Weighted cluster bounds for the t–J–V model on the square lattice of columnar dimers at n = 2/3

Spin-½ electrons move on an infinite two-dimensional lattice with sites A and B in each cell, and the operators c are projected so that no site is doubly occupied. Each cell's bonds, with the far end's cell offset in brackets, are of three types:
  α (dimers): A–B, with t = 1, V = 2, J = 1
  β (between dimers): B–A(1,0), with t = 0.5, V = 1, J = 0.25
  γ (between dimers): A–A(0,1), B–B(0,1), with t = 0.5, V = 1, J = 0.25
Each site has four bonds.

  H = Σ_bonds [−t T_ij + V n_i n_j + J(S_i·S_j − (1/4) n_i n_j)],

with T_ij = Σ_σ (c†_iσ c_jσ + h.c.), n_i = n_i↑ + n_i↓ and S_i the spin at i. There are n = 2/3 electrons per site, or 4/3 per cell, and e is the ground-state energy per site. How well do clusters of 2 to 10 sites bound e from below?

Bounds are rounded outwards (lower ones down, upper ones up). Unless stated otherwise, gaps and percentages come from the printed numbers.

Single bonds. Sharing each site's terms equally among its bonds writes H − μ Σ n_i, with μ = 5, as a sum of two-site operators h.
  α, 1 per cell: h = −T_12 + S_1·S_2 + 1.75 n_1 n_2 − 1.25(n_1 + n_2). With N = 0 to 2 electrons the lowest levels are 0, −2.25 and −1.5.
  β, 1 per cell: h = −0.5 T_12 + 0.25 S_1·S_2 + 0.9375 n_1 n_2 − 1.25(n_1 + n_2). The levels are 0, −1.75 and −1.75.
  γ, 2 per cell: the same h as β.
A cell has ⟨Σ n_i⟩ = 4/3, so e ≥ [−2.25 − 1.75 + 2 × (−1.75) + 5 × 4/3]/2 ≥ −0.4167.

Upper bounds come from trial states. Uncorrelated sites, filled at random, have energy 73/72. A Fermi sea with one fixed spin direction on each site in a tripled cell (hardly any net spin, densities that differ by up to 0.62 on equivalent sites) gives e ≤ 0.4383. Separate strips holding 7/8 of the bonds, in matrix-product states of bond dimension 120, give e ≤ 0.2901. A gap is the distance from a lower bound to 0.2901, relative to the energy 73/72 − 0.2901 ≈ 0.7238 gained over the uncorrelated sites.

Anderson's clusters. Averaging a ground state over the lattice's symmetries keeps its energy and gives equivalent terms equal means. All sites are equivalent. So if a cluster operator h has the same total coefficient, for each type of term, as one cell of H − μ Σ n_i, then 2e − (4/3)μ = ⟨h⟩, which is at least the lowest level λ of h over all sectors of particle number and Sᶻ. Each bound has its own best μ, and a cluster's means refer to a mixture of the lowest states of h with the right density. Several clusters (I, II, …) may share h, and then their λ add. In equal sharing, each of them counts once for every symmetric copy that it has per cell. The table gives the lower bound on e when each total is shared equally, and when the shares are optimized. Sites are named by position, so B10 is site B of cell (1,0).
row | sites | shape | bonds | largest sector | equal weights | optimized | gap | seconds
(a) | A00 B00 A01; A00 B00 A10 | path; path | 1α 1γ; 1α 1β | 6 | −0.6368 | −0.2917 | 80% | <0.1
(b) | A00 B00 B01 A10 | star | 1α 1β 1γ | 12 | −0.4595 | −0.0866 | 52% | <0.1
(c) | A00 B00 A01 B01 A10 | 4-ring, one dangling site | 2α 1β 2γ | 30 | −0.1548 | 0.0662 | 31% | 0.1
(d) | B00 A01 B01 B02 A11 | star | 1α 1β 2γ | 30 | −0.3783 | 0.0539 | 33% | <0.1
(e) | A00 B00 A01 B01 A10 B10 | 4-ring, two dangling sites | 3α 1β 2γ | 90 | −0.2668 | 0.0681 | 31% | 0.3
(f) | A00 B00 A01 B01 B02 A11 | 4-ring, two dangling sites | 2α 1β 3γ | 90 | −0.3748 | 0.1010 | 26% | 0.3
(g) | A00 B00 A01 B01 A02 B02 A11 | two 4-rings, one dangling site | 3α 1β 4γ | 210 | −0.1441 | 0.1243 | 23% | 0.5
(h) | A00 B00 A01 B01 A10 B10 A11 B11 | three 4-rings | 4α 2β 4γ | 560 | 0.0928 | 0.1467 | 20% | 0.5
(i) | B01 A10 B10 A11 B11 A12 B12 A21 | two 4-rings, two dangling sites | 3α 2β 4γ | 560 | −0.1742 | 0.1730 | 16% | 0.5
(j) | A00 B00 A01 B01 A02 B02 A10 A11 B11 | three 4-rings, one dangling site | 4α 2β 5γ | 1680 | −0.0458 | 0.1634 | 18% | 6
(k) | A00 B00 A01 B01 A02 B02 B03 A11 A12 | three 4-rings, one dangling site | 3α 2β 6γ | 1680 | −0.1630 | 0.1533 | 19% | 9
(l) | A00 B00 A01 B01 A02 B02 A10 B10 A11 B11 | four 4-rings | 5α 2β 6γ | 4200 | 0.0205 | 0.1773 | 16% | 33
(m) | B00 A01 B01 A02 B02 B03 A10 A11 B11 A12 | three 4-rings, two dangling sites | 3α 3β 6γ | 4200 | −0.2258 | 0.1652 | 17% | 38
With equal weights (e), (f), (i), (j), (k), (l) and (m) each lose to some smaller cluster. Optimized, (f) with 6 sites beats every equal-weight row. At equal size, optimized (i) beats (h) despite having fewer bonds.

Number the sites as listed, from 1. Row (a) has bonds α 12, γ 13 in I and α 12, β 23 in II. Its optimized weights, at μ = 3.47, round to
  h on I = −0.58 T_12 − T_13 + 0.53 S_1·S_2 + 0.5 S_1·S_3 + 1.35 n_1 n_2 + 1.875 n_1 n_3 − 3.03 n_1 − 0.53 n_2 − 1.5 n_3.
  h on II = −0.42 T_12 − 0.5 T_23 + 0.47 S_1·S_2 + 0.25 S_2·S_3 + 0.4 n_1 n_2 + 0.9375 n_2 n_3 + 0.05 n_1 − 1.2 n_2 − 0.73 n_3.
With 0, 1, 2, … electrons the lowest levels are about 0.00, −3.613, −3.609, −2.35 on I; 0.00, −1.596, −1.601, −0.93 on II. The proved minima give e ≥ [−3.6126 − 1.6009 + 3.47 × 4/3]/2 ≥ −0.2935. A separate certificate, not shown, has less rounded coefficients, and its own minima over all particle numbers give −0.2917.

Row (e) has bonds α 12 34 56, β 25, γ 13 24. Its optimized weights, at μ = 4.49, round to
  h = −0.68 T_12 − 0.24 T_34 − 0.08 T_56 − 0.5 T_25 − 0.42 T_13 − 0.58 T_24 + 0.91 S_1·S_2 + 0.05 S_3·S_4 + 0.04 S_5·S_6 + 0.25 S_2·S_5 + 0.29 S_1·S_3 + 0.21 S_2·S_4 + 1.07 n_1 n_2 + 0.63 n_3 n_4 + 0.05 n_5 n_6 + 0.9375 n_2 n_5 + 0.625 n_1 n_3 + 1.25 n_2 n_4 − 1.5 n_1 − 3.14 n_2 − 1.4 n_3 − 1.92 n_4 − 0.98 n_5 − 0.04 n_6.
The levels are about 0.00, −3.66, −5.38, −5.810, −5.851, −5.846, −5.25. The proved minimum gives e ≥ [−5.8509 + 4.49 × 4/3]/2 ≥ 0.0678. A separate certificate with less rounded coefficients gives 0.0681.

Row (f) has bonds α 12 34, β 46, γ 13 24 45. Its optimized weights, at μ = 4.13, round to
  h = −0.4 T_12 − 0.6 T_34 − 0.5 T_46 − 0.18 T_13 − 0.44 T_24 − 0.38 T_45 + 0.04 S_1·S_2 + 0.96 S_3·S_4 + 0.25 S_4·S_6 + 0.16 S_1·S_3 + 0.27 S_2·S_4 + 0.07 S_4·S_5 − 0.08 n_1 n_2 + 1.83 n_3 n_4 + 0.9375 n_4 n_6 + 0.165 n_1 n_3 + 1.07 n_2 n_4 + 0.64 n_4 n_5 − 0.41 n_1 − 1.07 n_2 − 1.55 n_3 − 3.92 n_4 − 0.49 n_5 − 0.82 n_6.
The levels are about 0.00, −4.23, −5.08, −5.306, −5.305, −5.300, −4.52. The proved minimum gives e ≥ [−5.3060 + 4.13 × 4/3]/2 ≥ 0.1003. A separate certificate with less rounded coefficients gives 0.1010.

Row (i) has bonds α 23 45 67, β 14 58, γ 24 35 46 57. In its certificate, at μ = 3.95, h is the sum over rows of the coefficient times the average of the operators.
operators | equal share | mean at equal shares (uncertified) | optimized coefficient, rounded
T_ij on α bonds, total −1:
  T_23, T_67 | 2/3 | 0.53 | −0.14
  T_45 | 1/3 | 0.41 | −0.86
S_i·S_j on α bonds, total 1:
  S_2·S_3, S_6·S_7 | 2/3 | −0.30 | 0.01
  S_4·S_5 | 1/3 | −0.01 | 0.99
n_i n_j on α bonds, total 1.75:
  n_2 n_3, n_6 n_7 | 2/3 | 0.40 | 0.68
  n_4 n_5 | 1/3 | 0.03 | 1.07
n_i, total −7.9:
  n_1, n_8 | 1/4 | 0.97 | −0.78
  n_2, n_3, n_6, n_7 | 1/2 | 0.70 | −2.78
  n_4, n_5 | 1/4 | 0.31 | −4.34
The terms that leave no choice add −0.5(T_14 + T_58)/2 − (T_24 + T_35 + T_46 + T_57)/4 + 0.25(S_1·S_4 + S_5·S_8)/2 + 0.9375(n_1 n_4 + n_5 n_8)/2 + 0.5(S_2·S_4 + S_3·S_5 + S_4·S_6 + S_5·S_7)/4 + 1.875(n_2 n_4 + n_3 n_5 + n_4 n_6 + n_5 n_7)/4.
The levels are about 0.00, −3.11, −4.38, −4.73, −4.926, −4.921, −4.918, −4.84, −4.15. The proved minimum gives e ≥ [−4.9256 + 3.95 × 4/3]/2 ≥ 0.1705. A separate certificate with less rounded coefficients gives 0.1730. Equal weights let ⟨n_1⟩ exceed ⟨n_4⟩ by 0.66, and the optimum brings both to about 0.67.

Reweighting (i) gains 0.3472, or 75% of its gap at equal weights. By the unrounded bounds of separate runs, reweighting only n_i gives 88% of that gain, only S_i·S_j gives 25%, only n_i n_j gives 25% and only T_ij gives 4%. Reweighting all but n_i gives 36%, all but S_i·S_j gives 96%, all but n_i n_j gives 99% and all but T_ij gives 96%.

The gap 0.1171 of (i) splits among the terms of H by the difference of their uncertified means:
term | coefficient per site | mean in the bound | in the best trial state | part of the gap
T_ij on α bonds | −0.5 | 0.539 | 0.578 | −0.020
T_ij on β bonds | −0.25 | 0.417 | 0.115 | 0.076
T_ij on γ bonds | −0.5 | 0.335 | 0.288 | 0.024
S_i·S_j on α bonds | 0.5 | −0.241 | −0.254 | −0.007
n_i n_j on α bonds | 0.875 | 0.364 | 0.357 | −0.006
S_i·S_j on β bonds | 0.125 | −0.075 | −0.015 | 0.008
n_i n_j on β bonds | 15/32 | 0.364 | 0.423 | 0.028
S_i·S_j on γ bonds | 0.25 | −0.037 | −0.018 | 0.005
n_i n_j on γ bonds | 0.9375 | 0.389 | 0.399 | 0.009

Result: 0.1773 ≤ e ≤ 0.2901, a gap of 16%. The lower bound comes from row (l), by a separate certificate that is not shown. The best mean-field energy found, 0.4383, is too high by 0.1482 to 0.2610.